Low levels of a Klapisch-type model potential, bounded by tangent power laws

In the continuum in three dimensions, H = −½∇² + V(r) in atomic units, with V(r) = −(1 + 4e^(−4r) + 2r e^(−2r))/r. A level (n,ℓ) has n radial nodes and angular momentum ℓ. Bound (0,0), (0,1), (1,0), (1,1), (0,3), (1,2), (1,3) and (3,0), with errors relative to each level's binding energy.

Bounds are rounded outwards (lower ones down, upper ones up). Errors and gaps come from the printed numbers.

Here V′ = 1/r² + 4e^(−2r) + 4(1 + 4r)e^(−4r)/r² is positive, and V″ = −2/r³ − 8e^(−2r) − 8(1 + 4r + 8r²)e^(−4r)/r³. If V is a convex function of h(r), each tangent c + a h lies below V and bounds every level from below, by min–max. Concavity gives upper bounds. Any contact radius t is valid. The tables round the best t, and give the tangent's a and c, the level in the potential a h, and the bound that results. Errors are measured from the middle of the node count's intervals, in the last table.

For h = −1/r, rV″ + 2V′ = 8(1 − r − 8e^(−2r))e^(−2r) is negative, so V is concave in h. Then a = 1 + 4t²e^(−2t) + (4 + 16t)e^(−4t) and c = (4t − 2)e^(−2t) + 16e^(−4t). The Coulomb levels give E ≤ c − 0.5a²/N², with N = n + ℓ + 1. This is best where t³V′ = t + 4t³e^(−2t) + 4t(1 + 4t)e^(−4t) equals N².
level | N | t | a | c | level of a h | upper | error
(0,0) | 1 | 0.24 | 4.1444 | 5.483 | −8.588 | −3.10 | 26%
(0,1) | 2 | 3.9 | 1.025 | 0.0056 | −0.1313 | −0.125 | 11%
(1,0) | 2 | 3.9 | 1.025 | 0.0056 | −0.1313 | −0.125 | 54%
(1,1) | 3 | 9 | 1.000 | 5×10⁻⁷ | −0.05556 | −0.0555 | 8.0%
(0,3) | 4 | 16 | 1.000000 | 8×10⁻¹³ | −0.03125000 | −0.0312499 | 0.0036%
(1,2) | 4 | 16 | 1.00000 | 8×10⁻¹³ | −0.0312500 | −0.031249 | 0.25%
(1,3) | 5 | 25 | 1.0000000 | 2×10⁻²⁰ | −0.020000000 | −0.01999999 | 0.0043%
(3,0) | 4 | 16 | 1.000 | 8×10⁻¹³ | −0.03125 | −0.0312 | 29%

From below, V ≥ −5/r gives E ≥ −12.5/N²: −12.50 for (0,0), −3.13 for (0,1), −3.13 for (1,0), −1.39 for (1,1), −0.782 for (0,3), −0.782 for (1,2), −0.500 for (1,3) and −0.782 for (3,0).

A validated node count gives the true levels. They are shown with the gap between the best bounds above, the uncertified mean radius, and the local power 1 + rV″/V′ there:
level | E between | envelope gap | ⟨r⟩ | power
(0,0) | −4.194 and −4.193 | 224% | 0.382 | −1.49
(0,1) | −0.1408 and −0.1407 | 2130% | 4.26 | −1.09
(1,0) | −0.2694 and −0.2693 | 1120% | 2.86 | −1.37
(1,1) | −0.06033 and −0.06032 | 2210% | 11.4 | −1.00
(0,3) | −0.03125105 and −0.03125103 | 2400% | 18.0 | −1.00
(1,2) | −0.0313258 and −0.0313257 | 2400% | 20.9 | −1.00
(1,3) | −0.02000086 and −0.02000085 | 2400% | 31.5 | −1.00
(3,0) | −0.04367 and −0.04366 | 1720% | 17.2 | −1.00

Of the seven steps between these levels in order of energy, the envelopes prove none. Concavity in −1/r itself (Baumgartner–Grosse–Martin) puts (1,0) below (0,1) and (1,2) below (0,3), in fact by 0.13 and 0.000075.